Which types of cubic operator raise the lower bound

Example 1: nitrous acid, in 6-31G

Nitrous acid (HNO₂, SMILES ON=O, with its heavy atoms numbered from the left). Its nuclei are fixed at these points, in Å:
O1 −0.062 −1.063 0
N 0.503 0.141 0
O3 −0.247 1.07 0
H −1.048 −1.043 0
We keep 18 electrons in 26 localized RHF/6-31G orbitals, and freeze 6 core electrons. Filled in Hartree–Fock: 1 = sp(O1), 2 = pz(O1), 3 = σ(O1–N), 4 = σ(O1–H), 5 = sp(N), 6 = σ(N–O3), 7 = πz(N–O3), 8 = sp(O3), 9 = p(O3). Empty: 10 = σ*(O1–N), 11 = σ*(O1–H), 12 = σ*(N–O3), 13 = πz*(N–O3). Outer (empty, and beyond the valence shells): 14–17 = s, px, py, pz on O1; 18–21 = s, px, py, pz on N; 22–25 = s, px, py, pz on O3; 26 = s on H.

H is the Hamiltonian in these orbitals, defined by its integrals rounded to doubles, and E₀ is its lowest singlet energy, in this finite basis and not the continuum. Energies are in millihartree, measured from the Hartree–Fock energy, rounded to −204.51912 hartree. Hartree–Fock means the solution that our iterations reach, which need not be the lowest. Bounds are proved, rounding errors included, and other numbers are only computed. The bounds are rounded outwards, and the windows between them come from the printed numbers, as do percentages. A solve can stop short of its optimum, usually by under 0.1 millihartree, so two solves of the same program can differ slightly.

A lower bound L comes from a semidefinite program that writes H − L as a sum of squares, plus terms that vanish at this electron number and spin. The P, Q and G conditions supply the squares O†O in which O is a sum of terms a_p a_q (P), of terms a†_p a†_q (Q), or of terms a†_p a_q and a constant (G). The T2′ condition supplies (C + u)†(C + u) + (C + v)(C + v)†, whose three-body parts cancel. Here C is a sum of cubic terms a†_p a_q a_r, and u and v are sums of single annihilators. We use the doublet part of T2′, in which C has spin ½ and is a sum of terms E_pq a_r, where E_pq = a†_p↑ a_q↑ + a†_p↓ a_q↓. The dual program minimizes the energy over one- and two-electron density matrices that give the vanishing terms a zero mean and no allowed square a negative one. No real state need have these relaxed density matrices. A square's mean is a quadratic form in its coefficients, so each condition says that this form's matrix has no negative eigenvalue. To write it, we normal-order the terms with respect to Hartree–Fock, and count distinct products of spin-orbital operators as orthonormal.

An upper bound comes from a trial state, for which we try two or more choices of orbitals and starting point, suggested by a rough solve with T2′, and keep the most promising. Apart from the bound, we compute the state's second-order perturbation correction, from a random sample of its terms if there are too many to sum.

A selected-CI trial state of about 500,000 determinants in localized orbitals gives E₀ ≤ −382.8, and second-order perturbation theory would lower its energy by 8.5. P, Q and G give E₀ ≥ −493.2, so the window between the bounds is 110.4 wide.

The whole T2′ matrix has rows for 26³ = 17576 index triples pqr. It gives E₀ ≥ −394.5, a window of 11.7. We now build it up by type, with u and v ranging over all orbitals. We sort the orbitals into classes: π = 7 (filled π); Π = 13 (empty π); f = 1–6, 8, 9 (other filled); e = 10–12, 14–26 (other empty). A pattern such as e†πe stands for the terms a†_p a_q a_r with p in e, one of q and r in π and the other in e, and ∗ is any orbital. Each round tries adding each of several patterns, and keeps the one that gains most per new triple. We stop after 11 rounds, or sooner if we have 94% of the whole matrix's gain or fewer than three candidates.

Before trying a change, we find the lowest and the fifth-lowest eigenvalue of the enlarged T2′ matrix at the present relaxed density matrices, in thousandths. A negative eigenvalue is a violation, and any above −0.05 is shown as 0.

We consider the patterns with at most one ∗. A round's candidates are those that hold under 45% of all triples and would add something, counting as one any that would add the same triples. If that makes 20 or more, we cut them down to those that would add at least 10% to our triples, or at least 2% of all triples. If there are more than twelve candidates, we make a quick estimate of the lowest eigenvalue with each, and try the seven with the lowest ratio of that to (new triples)^0.6, and four others at random.

Round 1. We try 11 of the 65 candidates.
pattern | new triples | lowest eigenvalue | fifth
π†ff | 64 | 0 | 0
π†fe | 256 | −3.4 | −0.3
π†f∗ | 352 | −3.5 | −0.4
Π†fe | 256 | −4.4 | 0
Π†f∗ | 352 | −5.1 | 0
Π†e∗ | 576 | −4.6 | 0
f†πe | 256 | 0 | 0
f†Πf | 128 | −3.4 | 0
f†ee | 2048 | −7.5 | −1.7
e†ff | 1024 | −6.0 | −2.1
∗†ff | 1664 | −15.4 | −4.2
Gains (here and below, from the unrounded bounds), largest first: ∗†ff 12.2, f†ee 4.4, e†ff 4.2, π†f∗ 0.10, Π†f∗ 0.08, π†fe 0.07, f†Πf 0.07, Π†e∗ 0.06, Π†fe 0.05, π†ff 0.00, f†πe 0.00.
We add ∗†ff, which makes 1664 triples and gives E₀ ≥ −481.0, a window of 98.2.

Round 2, with ∗†ff. We try 11 of the 31 candidates.
pattern | new triples | lowest eigenvalue | fifth
π†fe | 256 | −5.0 | −1.4
π†f∗ | 288 | −6.0 | −2.4
Π†fe | 256 | −4.8 | −2.4
Π†f∗ | 288 | −10.0 | −3.6
f†Π∗ | 408 | −5.8 | −3.7
f†fe | 2048 | −12.7 | −4.8
f†e∗ | 4608 | −13.9 | −9.6
e†π∗ | 816 | −3.9 | −2.3
e†fe | 4096 | −9.3 | −6.7
∗†πf | 416 | −12.2 | −2.9
∗†Πf | 416 | −7.7 | −3.1
Gains, largest first: f†e∗ 26.6, e†fe 20.8, f†fe 15.7, ∗†πf 15.0, Π†f∗ 8.6, e†π∗ 6.5, ∗†Πf 5.6, π†f∗ 4.4, f†Π∗ 2.4, Π†fe 1.0, π†fe 0.77.
We add ∗†πf, which makes 2080 triples and gives E₀ ≥ −465.9, a window of 83.1.

Round 3, with ∗†ff and ∗†πf. We try 11 of the 29 candidates.
pattern | new triples | lowest eigenvalue | fifth
π†f∗ | 272 | −5.1 | −1.8
π†ee | 256 | −0.6 | 0
Π†f∗ | 272 | −3.7 | −1.9
Π†ee | 256 | −0.6 | −0.1
f†π∗ | 280 | −5.3 | −1.1
f†Πe | 256 | −4.6 | −0.6
f†Π∗ | 408 | −7.8 | −4.1
e†πe | 512 | −4.9 | −1.6
e†Πf | 256 | −4.4 | −1.8
e†Πe | 512 | −3.3 | −1.0
∗†Πf | 416 | −6.7 | −4.5
Gains, largest first: ∗†Πf 5.1, e†Πf 3.1, f†Π∗ 2.5, e†πe 1.8, Π†f∗ 1.4, π†f∗ 1.1, f†π∗ 1.0, e†Πe 0.85, f†Πe 0.50, Π†ee 0.28, π†ee 0.16.
We add ∗†Πf, which makes 2496 triples and gives E₀ ≥ −460.8, a window of 78.0.

Round 4, with ∗†ff, ∗†πf and ∗†Πf. We try 11 of the 23 candidates.
pattern | new triples | lowest eigenvalue | fifth
π†ee | 256 | −2.2 | −0.1
f†πe | 256 | −5.1 | −1.2
f†π∗ | 280 | −6.1 | −2.0
f†Πe | 256 | −4.8 | −0.8
f†Π∗ | 280 | −7.1 | −2.1
f†ee | 2048 | −8.7 | −3.9
f†e∗ | 4608 | −13.3 | −8.9
e†πe | 512 | −6.1 | −1.8
e†π∗ | 560 | −6.2 | −2.5
e†Πe | 512 | −6.9 | −2.6
e†Π∗ | 560 | −6.9 | −3.2
Gains, largest first: f†e∗ 24.4, f†ee 8.5, e†π∗ 6.2, e†Π∗ 6.0, e†Πe 4.4, e†πe 2.7, f†Π∗ 2.0, f†π∗ 1.7, f†πe 1.1, f†Πe 0.95, π†ee 0.30.
We add e†π∗, which makes 3056 triples and gives E₀ ≥ −454.6, a window of 71.8.

Round 5, with ∗†ff, ∗†πf, ∗†Πf and e†π∗. We try 11 of the 13 candidates.
pattern | new triples | lowest eigenvalue | fifth
π†e∗ | 576 | −2.5 | −1.6
Π†e∗ | 576 | −3.7 | −2.2
f†fe | 2048 | −10.0 | −3.6
f†ee | 2048 | −8.0 | −3.1
e†Πe | 512 | −5.3 | −2.3
e†Π∗ | 528 | −5.3 | −2.4
e†ee | 4096 | −8.0 | −2.5
∗†πe | 320 | −4.5 | −1.7
∗†Πe | 832 | −6.7 | −3.2
∗†fe | 6656 | −14.2 | −8.8
∗†ee | 6656 | −10.2 | −6.7
Gains, largest first: ∗†fe 37.4, ∗†ee 18.5, f†fe 11.8, f†ee 8.6, ∗†Πe 7.9, e†ee 7.7, Π†e∗ 5.4, e†Π∗ 4.7, e†Πe 4.4, ∗†πe 3.3, π†e∗ 2.5.
We add ∗†πe, which makes 3376 triples and gives E₀ ≥ −451.3, a window of 68.5.

Round 6, with ∗†ff, ∗†πf, ∗†Πf, e†π∗ and ∗†πe.
pattern | new triples | lowest eigenvalue | fifth
π†e∗ | 544 | −2.8 | −1.0
Π†e∗ | 544 | −2.8 | −1.3
f†fe | 2048 | −9.9 | −3.3
f†ee | 2048 | −7.5 | −2.6
f†e∗ | 4352 | −11.9 | −7.0
e†Πe | 512 | −5.1 | −2.6
e†Π∗ | 528 | −5.1 | −2.6
e†fe | 4096 | −8.5 | −6.0
e†ee | 4096 | −7.3 | −2.3
∗†Πe | 832 | −6.3 | −3.4
∗†fe | 6656 | −13.9 | −8.2
∗†ee | 6656 | −9.7 | −6.1
Gains, largest first: ∗†fe 36.9, e†fe 25.0, f†e∗ 24.7, ∗†ee 20.0, f†fe 11.9, f†ee 9.5, e†ee 7.8, ∗†Πe 7.7, e†Π∗ 5.3, e†Πe 5.0, Π†e∗ 3.2, π†e∗ 1.6.
We add e†Π∗, which makes 3904 triples and gives E₀ ≥ −445.9, a window of 63.1.

Round 7, with ∗†ff, ∗†πf, ∗†Πf, e†π∗, ∗†πe and e†Π∗.
pattern | new triples | lowest eigenvalue | fifth
π†e∗ | 544 | −1.8 | −0.8
Π†e∗ | 544 | −2.2 | −0.9
f†fe | 2048 | −8.9 | −2.9
f†ee | 2048 | −7.2 | −2.3
f†e∗ | 4352 | −10.8 | −6.2
e†fe | 4096 | −7.9 | −5.6
e†ee | 4096 | −6.9 | −2.2
∗†fe | 6656 | −12.9 | −7.2
∗†ee | 6656 | −9.4 | −5.7
Gains, largest first: ∗†fe 35.2, e†fe 24.6, f†e∗ 23.6, ∗†ee 19.2, f†fe 11.4, f†ee 8.9, e†ee 7.8, Π†e∗ 2.5, π†e∗ 1.6.
We add e†fe, which makes 8000 triples and gives E₀ ≥ −421.4, a window of 38.6.

Round 8, with ∗†ff, ∗†πf, ∗†Πf, e†π∗, ∗†πe, e†Π∗ and e†fe.
pattern | new triples | lowest eigenvalue | fifth
π†e∗ | 544 | −0.8 | −0.3
Π†e∗ | 544 | −1.3 | −0.5
f†fe | 2048 | −6.1 | −1.4
f†ee | 2048 | −5.4 | −1.9
f†e∗ | 4352 | −7.8 | −3.8
e†ee | 4096 | −6.4 | −1.9
∗†fe | 2560 | −6.2 | −2.1
∗†ee | 6656 | −6.5 | −3.6
Gains, largest first: f†e∗ 16.0, ∗†ee 12.1, ∗†fe 10.6, f†fe 8.5, f†ee 7.9, e†ee 5.3, Π†e∗ 2.5, π†e∗ 1.5.
We add Π†e∗, which makes 8544 triples and gives E₀ ≥ −418.9, a window of 36.1.

Round 9, with ∗†ff, ∗†πf, ∗†Πf, e†π∗, ∗†πe, e†Π∗, e†fe and Π†e∗.
pattern | new triples | lowest eigenvalue | fifth
π†e∗ | 544 | −0.6 | −0.4
f†fe | 2048 | −6.0 | −1.4
f†ee | 2048 | −5.3 | −1.9
f†e∗ | 4352 | −7.4 | −3.6
e†ee | 4096 | −6.4 | −1.9
∗†fe | 2304 | −6.1 | −1.5
∗†ee | 6400 | −6.5 | −3.6
Gains, largest first: f†e∗ 15.1, ∗†ee 11.5, ∗†fe 8.6, f†fe 8.1, f†ee 7.8, e†ee 5.3, π†e∗ 1.4.
We add f†fe, which makes 10592 triples and gives E₀ ≥ −410.7, a window of 27.9.

Round 10, with ∗†ff, ∗†πf, ∗†Πf, e†π∗, ∗†πe, e†Π∗, e†fe, Π†e∗ and f†fe.
pattern | new triples | lowest eigenvalue | fifth
π†e∗ | 544 | −0.5 | −0.2
f†ee | 2048 | −1.6 | −0.8
f†e∗ | 2304 | −2.5 | −1.1
e†ee | 4096 | −1.9 | −1.0
∗†ee | 6400 | −2.1 | −1.3
Gains, largest first: ∗†ee 8.0, f†e∗ 7.0, f†ee 4.9, e†ee 3.5, π†e∗ 1.2.
We add f†e∗, which makes 12896 triples and gives E₀ ≥ −403.7, a window of 20.9.

Round 11, with ∗†ff, ∗†πf, ∗†Πf, e†π∗, ∗†πe, e†Π∗, e†fe, Π†e∗, f†fe and f†e∗.
pattern | new triples | lowest eigenvalue | fifth
π†e∗ | 544 | −1.5 | −0.3
e†ee | 4096 | −1.4 | −0.5
∗†ee | 4352 | −1.4 | −0.7
Gains, largest first: ∗†ee 3.1, e†ee 2.5, π†e∗ 2.1.
We add π†e∗, which makes 13440 triples and gives E₀ ≥ −401.6, a window of 18.8.

So 76% of the triples gain 91.6 of the possible 98.7, or 93%.

Example 2: formamidine with the three bonds at N1 each 8° out of plane, in 6-31G

The definitions and methods carry over from above, with every symbol now referring to this example.

Formamidine (CH₄N₂, SMILES NC=N, with its heavy atoms numbered from the left), with the three bonds at N1 each 8° out of plane. Its nuclei are fixed at these points, in Å:
N1 0.167 0.168 −1.093
C −0.028 −0.421 0.119
N3 −0.129 0.128 1.246
H4 0.042 1.165 −1.16
H5 0.016 −0.355 −1.936
H6 −0.07 −1.505 0.084
H7 −0.079 1.146 1.225
We keep 18 electrons in 32 localized RHF/6-31G orbitals, and freeze 6 core electrons. Filled in Hartree–Fock: 1 = p(N1), 2 = σ(N1–C), 3 = σ(N1–H4), 4 = σ(N1–H5), 5 = σ(C–N3), 6 = π(C–N3), 7 = σ(C–H6), 8 = sp(N3), 9 = σ(N3–H7). Empty: 10 = σ*(N1–C), 11 = σ*(N1–H4), 12 = σ*(N1–H5), 13 = σ*(C–N3), 14 = π*(C–N3), 15 = σ*(C–H6), 16 = σ*(N3–H7). Outer (empty, and beyond the valence shells): 17–20 = s, px, py, pz on N1; 21–24 = s, px, py, pz on C; 25–28 = s, px, py, pz on N3; 29 = s on H4; 30 = s on H5; 31 = s on H6; 32 = s on H7.

Energies are in millihartree, measured from the Hartree–Fock energy, rounded to −149.00596 hartree.

A selected-CI trial state of about 2 million determinants in localized orbitals gives E₀ ≤ −333.0, and second-order perturbation theory would lower its energy by 4.1. P, Q and G give E₀ ≥ −442.4, so the window between the bounds is 109.4 wide.

The whole T2′ matrix has rows for 32³ = 32768 index triples pqr. It gives E₀ ≥ −340.5, a window of 7.5. We now build it up by type, with u and v ranging over all orbitals. We sort the orbitals into classes: f = 1–9 (filled); e = 10–16 (empty valence); o = 17–32 (outer). A pattern such as o†fo stands for the terms a†_p a_q a_r with p in o, one of q and r in f and the other in o.

We consider the patterns with a class for every index.

Round 1. We try 11 of the 18 candidates.
pattern | new triples | lowest eigenvalue | fifth
f†ff | 729 | −4.0 | −2.1
f†fe | 1134 | −8.9 | −5.4
f†ee | 441 | −9.2 | −2.0
f†oo | 2304 | 0 | 0
e†ff | 567 | −16.6 | −5.8
e†fe | 882 | −6.3 | −4.1
e†fo | 2016 | −0.4 | 0
e†ee | 343 | −1.5 | 0
e†eo | 1568 | 0 | 0
o†ff | 1296 | −0.8 | −0.2
o†eo | 3584 | −0.1 | 0
Gains (here and below, from the unrounded bounds), largest first: e†ff 6.7, f†fe 5.8, e†fe 2.9, f†ee 1.9, f†ff 0.28, o†ff 0.24, e†ee 0.01, f†oo 0.00, e†fo 0.00, e†eo 0.00, o†eo 0.00.
We add e†ff, which makes 567 triples and gives E₀ ≥ −435.7, a window of 102.7.

Round 2, with e†ff. We try 11 of the 17 candidates.
pattern | new triples | lowest eigenvalue | fifth
f†ff | 729 | −8.7 | −3.5
f†fe | 1134 | −14.4 | −6.7
f†ee | 441 | −2.2 | 0
f†oo | 2304 | −0.1 | 0
e†fe | 882 | −5.4 | −3.7
e†fo | 2016 | −2.5 | −1.1
e†ee | 343 | −8.0 | −3.3
e†eo | 1568 | −2.3 | −1.4
o†ff | 1296 | −10.8 | −5.4
o†fe | 2016 | −3.0 | −1.5
o†ee | 784 | −3.2 | −2.0
Gains, largest first: o†ff 23.8, f†fe 13.4, f†ff 3.4, e†fe 3.2, o†ee 2.9, e†ee 2.3, o†fe 1.9, e†eo 1.4, e†fo 0.88, f†ee 0.27, f†oo 0.02.
We add o†ff, which makes 1863 triples and gives E₀ ≥ −411.9, a window of 78.9.

Round 3, with e†ff and o†ff. We try 11 of the 16 candidates.
pattern | new triples | lowest eigenvalue | fifth
f†ff | 729 | −12.8 | −4.0
f†fe | 1134 | −16.8 | −6.9
f†ee | 441 | −2.8 | −0.2
e†fe | 882 | −7.7 | −4.4
e†fo | 2016 | −2.6 | −1.4
e†ee | 343 | −9.5 | −3.8
e†eo | 1568 | −2.3 | −1.4
e†oo | 1792 | −0.6 | −0.4
o†fe | 2016 | −4.8 | −2.5
o†ee | 784 | −2.2 | −1.8
o†oo | 4096 | −1.2 | −0.9
Gains, largest first: f†fe 14.1, f†ff 8.7, e†fe 7.0, o†fe 6.5, e†ee 3.1, e†eo 2.7, e†fo 2.4, o†oo 2.1, o†ee 1.7, e†oo 0.87, f†ee 0.84.
We add f†fe, which makes 2997 triples and gives E₀ ≥ −397.8, a window of 64.8.

Round 4, with e†ff, o†ff and f†fe. We try 11 of the 15 candidates.
pattern | new triples | lowest eigenvalue | fifth
f†ff | 729 | −6.7 | −2.0
f†ee | 441 | −4.0 | −1.2
f†eo | 2016 | −0.8 | −0.1
e†fe | 882 | −3.9 | −2.3
e†fo | 2016 | −1.7 | −0.9
e†ee | 343 | −2.9 | −1.1
e†eo | 1568 | −1.2 | −0.9
e†oo | 1792 | −0.6 | −0.3
o†fe | 2016 | −3.3 | −2.0
o†ee | 784 | −1.7 | −1.2
o†eo | 3584 | −3.0 | −2.0
Gains, largest first: o†fe 6.7, f†ff 6.4, o†eo 6.0, e†fe 5.6, e†eo 2.9, e†fo 2.4, e†ee 1.9, o†ee 1.9, f†ee 1.1, e†oo 1.1, f†eo 0.44.
We add f†ff, which makes 3726 triples and gives E₀ ≥ −391.4, a window of 58.4.

Round 5, with e†ff, o†ff, f†fe and f†ff. We try 11 of the 14 candidates.
pattern | new triples | lowest eigenvalue | fifth
f†fo | 2592 | −1.9 | −1.2
f†ee | 441 | −3.3 | −1.2
f†eo | 2016 | −1.7 | −0.2
f†oo | 2304 | −0.6 | −0.1
e†fe | 882 | −3.6 | −2.6
e†fo | 2016 | −1.8 | −1.2
e†ee | 343 | −2.3 | −1.0
o†fe | 2016 | −3.6 | −2.2
o†ee | 784 | −1.5 | −1.1
o†eo | 3584 | −2.8 | −1.8
o†oo | 4096 | −1.6 | −1.1
Gains, largest first: e†fe 8.1, o†fe 8.0, f†fo 5.7, o†eo 5.6, e†fo 2.9, o†oo 2.6, f†ee 2.1, e†ee 1.8, o†ee 1.7, f†eo 1.0, f†oo 0.33.
We add e†fe, which makes 4608 triples and gives E₀ ≥ −383.4, a window of 50.4.

Round 6, with e†ff, o†ff, f†fe, f†ff and e†fe. We try 11 of the 13 candidates.
pattern | new triples | lowest eigenvalue | fifth
f†fo | 2592 | −1.7 | −1.1
f†ee | 441 | −2.2 | −0.8
f†eo | 2016 | −2.5 | −1.6
e†fo | 2016 | −3.8 | −1.8
e†ee | 343 | −1.9 | −0.5
e†oo | 1792 | −1.2 | −0.6
o†fe | 2016 | −3.5 | −2.0
o†fo | 4608 | −4.6 | −2.8
o†ee | 784 | −1.3 | −0.9
o†eo | 3584 | −2.9 | −1.9
o†oo | 4096 | −1.7 | −1.0
Gains, largest first: o†fo 11.9, e†fo 9.2, o†fe 8.1, o†eo 5.3, f†fo 5.2, f†eo 5.2, o†oo 3.4, f†ee 2.7, e†oo 1.6, e†ee 1.3, o†ee 1.2.
We add f†ee, which makes 5049 triples and gives E₀ ≥ −380.7, a window of 47.7.

Round 7, with e†ff, o†ff, f†fe, f†ff, e†fe and f†ee.
pattern | new triples | lowest eigenvalue | fifth
f†fo | 2592 | −1.6 | −1.0
f†eo | 2016 | −4.4 | −2.6
f†oo | 2304 | −2.9 | −1.5
e†fo | 2016 | −4.6 | −2.0
e†ee | 343 | −1.6 | −0.5
e†eo | 1568 | −0.9 | −0.5
e†oo | 1792 | −1.3 | −0.6
o†fe | 2016 | −3.5 | −2.0
o†fo | 4608 | −5.8 | −3.1
o†ee | 784 | −1.2 | −0.7
o†eo | 3584 | −2.5 | −1.7
o†oo | 4096 | −2.0 | −1.1
Gains, largest first: o†fo 15.2, e†fo 10.4, f†eo 8.6, o†fe 8.0, f†oo 5.3, f†fo 4.7, o†eo 4.4, o†oo 3.6, e†oo 1.8, e†eo 1.6, o†ee 1.0, e†ee 0.95.
We add e†fo, which makes 7065 triples and gives E₀ ≥ −370.3, a window of 37.3.

Round 8, with e†ff, o†ff, f†fe, f†ff, e†fe, f†ee and e†fo.
pattern | new triples | lowest eigenvalue | fifth
f†fo | 2592 | −1.0 | −0.7
f†eo | 2016 | −2.0 | −1.2
f†oo | 2304 | −1.7 | −1.0
e†ee | 343 | −1.4 | −0.4
e†eo | 1568 | −0.5 | −0.3
e†oo | 1792 | −1.1 | −0.6
o†fe | 2016 | −3.1 | −1.8
o†fo | 4608 | −3.8 | −2.4
o†ee | 784 | −0.9 | −0.7
o†eo | 3584 | −1.9 | −1.1
o†oo | 4096 | −1.2 | −1.0
Gains, largest first: o†fo 11.6, o†fe 7.6, f†eo 4.6, f†oo 4.1, f†fo 3.8, o†oo 3.5, o†eo 2.9, e†oo 1.9, e†eo 1.1, e†ee 1.0, o†ee 0.93.
We add o†fe, which makes 9081 triples and gives E₀ ≥ −362.7, a window of 29.7.

Round 9, with e†ff, o†ff, f†fe, f†ff, e†fe, f†ee, e†fo and o†fe.
pattern | new triples | lowest eigenvalue | fifth
f†fo | 2592 | −1.2 | −0.8
f†eo | 2016 | −1.7 | −0.9
f†oo | 2304 | −1.6 | −0.9
e†ee | 343 | −1.0 | −0.4
e†eo | 1568 | −0.6 | −0.3
e†oo | 1792 | −0.5 | −0.1
o†fo | 4608 | −4.0 | −2.5
o†ee | 784 | −1.5 | −0.8
o†eo | 3584 | −2.0 | −1.3
o†oo | 4096 | −1.1 | −0.7
Gains, largest first: o†fo 11.4, f†oo 3.7, f†eo 3.6, f†fo 3.4, o†eo 2.8, o†oo 1.9, o†ee 1.2, e†eo 1.1, e†ee 1.0, e†oo 0.75.
We add e†ee, which makes 9424 triples and gives E₀ ≥ −361.7, a window of 28.7.

Round 10, with e†ff, o†ff, f†fe, f†ff, e†fe, f†ee, e†fo, o†fe and e†ee.
pattern | new triples | lowest eigenvalue | fifth
f†fo | 2592 | −1.2 | −0.8
f†eo | 2016 | −1.4 | −0.8
f†oo | 2304 | −1.5 | −0.9
e†eo | 1568 | −0.3 | −0.1
e†oo | 1792 | −0.4 | −0.1
o†fo | 4608 | −4.0 | −2.4
o†ee | 784 | −1.3 | −0.5
o†eo | 3584 | −2.3 | −1.3
o†oo | 4096 | −1.1 | −0.8
Gains, largest first: o†fo 11.2, f†eo 3.6, f†oo 3.6, f†fo 3.5, o†eo 3.1, o†oo 2.1, o†ee 1.0, e†eo 0.89, e†oo 0.74.
We add o†fo, which makes 14032 triples and gives E₀ ≥ −350.5, a window of 17.5.

Round 11, with e†ff, o†ff, f†fe, f†ff, e†fe, f†ee, e†fo, o†fe, e†ee and o†fo.
pattern | new triples | lowest eigenvalue | fifth
f†fo | 2592 | −0.3 | −0.2
f†eo | 2016 | −1.3 | −0.9
f†oo | 2304 | −0.7 | −0.3
e†eo | 1568 | −0.2 | −0.1
e†oo | 1792 | −0.2 | 0
o†ee | 784 | −1.0 | −0.5
o†eo | 3584 | −0.9 | −0.6
o†oo | 4096 | −0.8 | −0.6
Gains, largest first: f†eo 4.1, f†fo 1.7, f†oo 1.6, o†eo 1.5, o†oo 1.2, o†ee 0.92, e†eo 0.62, e†oo 0.38.
We add f†eo, which makes 16048 triples and gives E₀ ≥ −346.4, a window of 13.4.

So 49% of the triples gain 96.0 of the possible 101.9, or 94%.

Example 3: formamidine, in 6-31G

The definitions and methods carry over from above, with every symbol now referring to this example.

Formamidine (CH₄N₂, SMILES NC=N, with its heavy atoms numbered from the left). Its nuclei are fixed at these points, in Å:
N1 0.029 0.176 −1.102
C −0.003 −0.422 0.121
N3 −0.004 0.121 1.255
H4 −0.059 1.177 −1.164
H5 −0.099 −0.353 −1.946
H6 0.002 −1.507 0.084
H7 −0.003 1.14 1.234
We keep 18 electrons in 32 localized RHF/6-31G orbitals, and freeze 6 core electrons. Filled in Hartree–Fock: 1 = p(N1), 2 = σ(N1–C), 3 = σ(N1–H4), 4 = σ(N1–H5), 5 = σ(C–N3), 6 = π(C–N3), 7 = σ(C–H6), 8 = sp(N3), 9 = σ(N3–H7). Empty: 10 = σ*(N1–C), 11 = σ*(N1–H4), 12 = σ*(N1–H5), 13 = σ*(C–N3), 14 = π*(C–N3), 15 = σ*(C–H6), 16 = σ*(N3–H7). Outer (empty, and beyond the valence shells): 17–20 = s, px, py, pz on N1; 21–24 = s, px, py, pz on C; 25–28 = s, px, py, pz on N3; 29 = s on H4; 30 = s on H5; 31 = s on H6; 32 = s on H7.

Energies are in millihartree, measured from the Hartree–Fock energy, rounded to −149.00694 hartree.

A selected-CI trial state of about 500,000 determinants in localized orbitals gives E₀ ≤ −329.2, and second-order perturbation theory would lower its energy by 7.9. P, Q and G give E₀ ≥ −441.7, so the window between the bounds is 112.5 wide.

The whole T2′ matrix has rows for 32³ = 32768 index triples pqr. It gives E₀ ≥ −340.1, a window of 10.9. We now build it up by type, with u and v ranging over all orbitals. We sort the orbitals into classes: f = 1–9 (filled); e = 10–16 (empty valence); o = 17–32 (outer). A pattern such as o†fo stands for the terms a†_p a_q a_r with p in o, one of q and r in f and the other in o, and ∗ is any orbital. Each round tries adding each of several patterns, and keeps the one that gains most.

We consider the patterns with at most one ∗. If there are more than twelve candidates, we make a quick estimate of the lowest eigenvalue with each, and try the seven with the lowest estimates, and four others at random.

Round 1. We try 11 of the 33 candidates.
pattern | new triples | lowest eigenvalue | fifth
f†f∗ | 4455 | −12.5 | −7.6
f†eo | 2016 | 0 | 0
f†e∗ | 3591 | −18.9 | −11.8
f†o∗ | 6912 | −1.8 | −0.9
e†ff | 567 | −16.8 | −5.7
e†f∗ | 3465 | −19.4 | −9.0
o†ff | 1296 | −0.8 | −0.2
o†eo | 3584 | −0.1 | 0
∗†ff | 2592 | −27.7 | −11.3
∗†fe | 4032 | −10.4 | −8.0
∗†ee | 1568 | −9.8 | −3.0
Gains (here and below, from the unrounded bounds), largest first: ∗†ff 38.9, f†e∗ 23.8, e†f∗ 18.6, f†f∗ 15.4, ∗†fe 10.3, e†ff 6.6, ∗†ee 2.4, o†ff 0.24, f†o∗ 0.06, f†eo 0.00, o†eo 0.00.
We add ∗†ff, which makes 2592 triples and gives E₀ ≥ −402.8, a window of 73.6.

Round 2, with ∗†ff. We try 11 of the 29 candidates.
pattern | new triples | lowest eigenvalue | fifth
f†fe | 1134 | −14.6 | −6.6
f†fo | 2592 | −2.9 | −1.7
f†f∗ | 3726 | −15.8 | −7.4
f†e∗ | 3591 | −15.6 | −10.2
e†f∗ | 2898 | −11.8 | −7.7
e†ee | 343 | −8.1 | −3.1
e†e∗ | 2793 | −13.7 | −8.8
∗†fe | 4032 | −18.3 | −10.2
∗†ee | 1568 | −11.3 | −6.8
∗†eo | 7168 | −6.1 | −3.6
∗†oo | 8192 | −2.3 | −1.4
Gains, largest first: ∗†fe 28.0, f†e∗ 23.6, e†f∗ 20.7, f†f∗ 17.4, e†e∗ 16.0, f†fe 11.8, ∗†ee 7.6, ∗†eo 7.0, f†fo 4.4, ∗†oo 2.9, e†ee 2.8.
We add ∗†fe, which makes 6624 triples and gives E₀ ≥ −374.8, a window of 45.6.

Round 3, with ∗†ff and ∗†fe. We try 11 of the 20 candidates.
pattern | new triples | lowest eigenvalue | fifth
f†fo | 2592 | −1.6 | −0.9
f†eo | 2016 | −2.2 | −1.3
f†e∗ | 2457 | −5.3 | −2.8
f†o∗ | 6912 | −4.7 | −2.9
e†fo | 2016 | −3.3 | −1.7
e†o∗ | 5376 | −3.4 | −2.0
o†fo | 4608 | −4.9 | −2.8
o†o∗ | 12288 | −5.4 | −3.5
∗†fo | 9216 | −5.9 | −3.6
∗†ee | 1568 | −2.5 | −1.6
∗†oo | 8192 | −2.2 | −1.6
Gains, largest first: ∗†fo 20.6, o†o∗ 17.0, f†o∗ 14.2, o†fo 12.8, e†o∗ 11.3, f†e∗ 9.9, e†fo 9.2, ∗†oo 6.0, f†eo 5.2, ∗†ee 5.0, f†fo 4.4.
We add ∗†fo, which makes 15840 triples and gives E₀ ≥ −354.3, a window of 25.1.

Round 4, with ∗†ff, ∗†fe and ∗†fo. We try 11 of the 18 candidates.
pattern | new triples | lowest eigenvalue | fifth
f†ee | 441 | −2.4 | −1.0
f†e∗ | 2457 | −3.2 | −1.8
e†eo | 1568 | −0.4 | −0.3
o†ee | 784 | −1.1 | −0.6
o†eo | 3584 | −1.3 | −0.7
o†e∗ | 4368 | −1.9 | −1.2
o†oo | 4096 | −0.6 | −0.3
o†o∗ | 7680 | −1.7 | −0.9
∗†ee | 1568 | −2.5 | −1.3
∗†eo | 7168 | −1.8 | −1.0
∗†oo | 8192 | −0.8 | −0.4
Gains, largest first: f†e∗ 8.5, ∗†ee 6.8, f†ee 5.1, ∗†eo 4.3, o†e∗ 3.0, o†o∗ 2.6, ∗†oo 2.1, o†eo 1.8, o†ee 1.2, e†eo 1.1, o†oo 0.99.
We add f†e∗, which makes 18297 triples and gives E₀ ≥ −345.8, a window of 16.6.

So 56% of the triples gain 95.9 of the possible 101.6, or 94%.